The order of the low levels of Be₂H⁷⁺ (line, R = 0.8 bohr)

Two electrons move in the continuum around fixed nuclei: Be(1), Be(2) and H lie on a line in that order, with spacing R, where R = 0.8. In atomic units Ĥ = h₁ + h₂ + 1/r₁₂, with h = −∇²/2 − 4/r_Be(1) − 4/r_Be(2) − 1/r_H. Energies omit the nuclear repulsion, 4/0.8 + 16/0.8 + 4/1.6 = 27.5. The point group is C∞v, of whose rotations about the z axis only multiples of 45° are used to sort the states. Levels are numbered 1¹Σ⁺, 2¹Σ⁺, … in each sector. How much of their order can be proved?

Bounds are rounded outwards (lower ones down, upper ones up). Gaps come from the printed numbers.

The states of h below −2.03 are counted by the eigenvalues above 1 of its Birman–Schwinger kernel. Expanding that in 1950 Sturmians, with a bound on the rest, shows that eigenvalue number 30 is at most 0.972, so there are only 29: 9×σ + 6×π + 3×δ + φ. Gaussian orbitals |i⟩ approximate those, and 3×σ + 2×π more allow for correlation. Bounds on their residuals prove h ≥ Σ eᵢ|i⟩⟨i| − 2.03(1 − P), where P projects on all 36. These are the main ones used below, with their radius about the centre of charge, their mean inverse distance from each kind of centre (which shows where they sit) and their e:

orbital | √⟨r²⟩ | ⟨1/r_Be(1)⟩ | ⟨1/r_Be(2)⟩ | ⟨1/r_H⟩ | e
1σ | 0.507 | 2.40 | 3.00 | 0.96 | −15.062
2σ | 0.630 | 3.06 | 2.52 | 0.94 | −12.193
1π | 0.903 | 1.24 | 1.34 | 0.80 | −6.840
3σ | 1.18 | 0.87 | 1.38 | 1.67 | −6.174
4σ | 1.2 | 1.24 | 1.05 | 0.89 | −5.268
5σ | 1.4 | 1.15 | 1.01 | 0.60 | −4.685

Without repulsion a configuration has its bare energy, the sum of its e. A state with an electron outside P is only known to lie above −15.062 − 2.03 = −17.092, a ceiling on every bound from these orbitals. Bazley's projection restores part of the repulsion: by Cauchy–Schwarz, 1/r₁₂ is at least the operator that is (Q r₁₂ Q)⁻¹ on a set Q of configurations and 0 elsewhere, so that replacement lowers every level. Here Q holds all 1296 products, and the true Ĥ in the same space gives upper bounds (37 s). Each gap is relative to the level's distance below the one-electron ion at −15.058.

level | leading configuration (uncertified) | its bare energy | lower | upper | gap
1¹Σ⁺ | (1σ)² 98% | −15.062 − 15.062 = −30.124 | −28.297 | −28.176 | 0.92%
1³Σ⁺ | 1σ 2σ over 99% | −15.062 − 12.193 = −27.255 | −26.062 | −26.033 | 0.26%
2¹Σ⁺ | 1σ 2σ 98% | −15.062 − 12.193 = −27.255 | −25.033 | −24.773 | 2.7%
3¹Σ⁺ | (2σ)² 96% | −12.193 − 12.193 = −24.386 | −22.648 | −22.449 | 2.7%
1³Π | 1σ 1π 99% | −15.062 − 6.840 = −21.902 | −20.801 | −20.768 | 0.58%
1¹Π | 1σ 1π 98% | −15.062 − 6.840 = −21.902 | −20.640 | −20.559 | 1.5%
2³Σ⁺ | 1σ 3σ 98% | −15.062 − 6.174 = −21.236 | −20.322 | −20.297 | 0.48%
4¹Σ⁺ | 1σ 3σ 96% | −15.062 − 6.174 = −21.236 | −20.196 | −20.119 | 1.5%
3³Σ⁺ | 1σ 4σ 95% | −15.062 − 5.268 = −20.330 | −19.431 | −19.395 | 0.83%
5¹Σ⁺ | 1σ 4σ 92% | −15.062 − 5.268 = −20.330 | −19.372 | −19.294 | 1.8%
4³Σ⁺ | 1σ 5σ 95% | −15.062 − 4.685 = −19.747 | −18.923 | −18.887 | 0.94%

The same calculation puts every other level at −18.857 or above, so exactly 5·1 + 1·2 + 4·3 + 1·6 = 25 states lie lower, counting each level's spin and spatial degeneracy. The proved order is 1¹Σ⁺ < 1³Σ⁺ < 2¹Σ⁺ < 3¹Σ⁺ < 1³Π < 1¹Π < 2³Σ⁺ < 4¹Σ⁺ < 3³Σ⁺ < 5¹Σ⁺ < 4³Σ⁺.

Separate Temple–Lehmann bounds with correlated Gaussians narrow 1¹Σ⁺ to [−28.1827700, −28.1826870], 1³Σ⁺ to [−26.0343603, −26.0343223] and 1³Π to [−20.77254, −20.77140].

Where one configuration makes up at least half of both a triplet and a singlet of the same symmetry, the best of these enclosures test Hund's rule. The means are those of the pure configuration in each spin:

configuration | levels | ⟨r₁₂⟩ | ⟨1/r₁₂⟩ | singlet − triplet | lower level
1σ 2σ | 1³Σ⁺, 2¹Σ⁺ | 0.914, 0.527 | 1.23, 2.60 | [1.0013223, 1.2613603] | triplet
1σ 1π | 1³Π, 1¹Π | 1.01, 0.906 | 1.16, 1.42 | [0.13140, 0.21354] | triplet
1σ 3σ | 2³Σ⁺, 4¹Σ⁺ | 1.22, 1.19 | 0.970, 1.19 | [0.101, 0.203] | triplet
1σ 4σ | 3³Σ⁺, 5¹Σ⁺ | 1.21, 1.20 | 0.969, 1.09 | [0.023, 0.137] | triplet